Sums of squares for the Kitaev–Heisenberg chain

Each cell n ∈ ℤ has two spins ½, with Pauli matrices (Xₙ, Yₙ, Zₙ) and (X′ₙ, Y′ₙ, Z′ₙ), and

H = Σₙ [0.5 (XₙX′ₙ + Y′ₙYₙ₊₁) + 1.5 (YₙY′ₙ + ZₙZ′ₙ + X′ₙXₙ₊₁ + Z′ₙZₙ₊₁)].

Bound the ground-state energy per cell, e, by writing H as a constant plus squares.

Bounds are rounded outwards (lower ones down, upper ones up). Gaps come from the printed numbers.

Term by term, e ≥ −7. Anticommuting terms do better: (1.5Z₁Z′₁ + 1.5X′₁X₂)² = 4.5, (1.5Y₁Y′₁ + 1.5Z′₁Z₂)² = 4.5 and (0.5X₁X′₁ + 0.5Y′₁Y₂)² = 0.5, so e ≥ −√4.5 − √4.5 − √0.5 ≥ −4.950.

A square A†A has a nonnegative mean, and a Pauli string's lies in [−1, 1]. Write ≃ for equality once summed over translates.
A = 4 − 2Y₁Y′₁ + 5Z₁Z′₁ + 6X′₁X₂ − 4Y′₁Y₂ − 5Y₁Y₂ has A†A = 122 + 20X₁X′₁ + 24Y₁Y′₁ + 40Z₁Z′₁ + 48X′₁X₂ − 12Y′₁Y₂ + 48Z′₁Z₂ − 24Y₁Y₂.
B = 3 + 2Y₁Y′₁ + Z₁Z′₁ + 3Y′₁Y₂ + 2Y₁Y₂ has B†B = 27 − 4X₁X′₁ + 24Y₁Y′₁ + 6Z₁Z′₁ + 26Y′₁Y₂ + 24Y₁Y₂.
The summand of H is then ≃ 0.03125 A†A + 0.03125 B†B − 4.65625 + 0.0625 Z₁Z′₁ + 0.0625 Y′₁Y₂, so e ≥ −4.65625 − 0.0625 − 0.0625 = −4.78125.

Matrix-product states of bond dimension χ give e ≤ −4.110 (χ = 2), −4.180 (χ = 4) and −4.188 (χ = 8 to 32). From its unrounded means, the best has ⟨A†A⟩ = 14.7 and ⟨B†B⟩ = 2.72. With their weights these contribute 0.459 + 0.085 = 0.544 to its excess of about 0.593 over −4.78125, and the leftover strings the rest. The best product state found has −3.000, which puts the correlation energy at about 1.188. Gaps to −4.188 below are fractions of that.

A semidefinite program finds the best squares built from all strings, of limited length, in a window of sites (ordered 1, 1′, 2, …), with leftover terms of H bounded by their size:

most factors | most sites spanned | window | strings | e ≥ | gap | time
1 | 1 | 4 | 13 | −7 | 237% | 0.02 s
1 | 1 | 12 | 37 | −7 | 237% | 0.02 s
2 | 2 | 4 | 40 | −4.702 | 43% | 0.02 s
2 | 2 | 10 | 112 | −4.323 | 11% | 0.09 s
2 | 3 | 6 | 100 | −4.416 | 19% | 0.07 s
3 | 3 | 4 | 112 | −4.702 | 43% | 0.05 s
3 | 3 | 6 | 208 | −4.402 | 18% | 0.2 s
2 | 3 | 10 | 184 | −4.308 | 10% | 0.6 s
3 | 3 | 8 | 304 | −4.305 | 9.8% | 2 s
3 | 4 | 6 | 397 | −4.402 | 18% | 0.8 s
4 | 4 | 6 | 640 | −4.402 | 18% | 3 s

So −4.305 ≤ e ≤ −4.188. The lower bound comes from the row (3, 3, 8), by a separate certificate that is not printed. The row (2, 2, 10) falls from −4.323 to −4.383 when the squares may not use Y′ₙ anywhere, −4.383 without Yₙ, −4.383 without X′ₙ, −4.383 without Xₙ, −4.348 without YₙZ′ₙ, −4.348 without ZₙY′ₙ, −4.332 without Zₙ and −4.332 without Z′ₙ. Other strings, which it uses no more than these, were not tested.

uncertified mean | best row's optimum | trial state
XₙX′ₙ | −0.553 | −0.522
Y′ₙYₙ₊₁ | −0.553 | −0.522
YₙY′ₙ | −0.555 | −0.525
ZₙZ′ₙ | −0.696 | −0.697
X′ₙXₙ₊₁ | −0.554 | −0.525
Z′ₙZₙ₊₁ | −0.696 | −0.697
YₙYₙ₊₁ | 0.191 | 0.167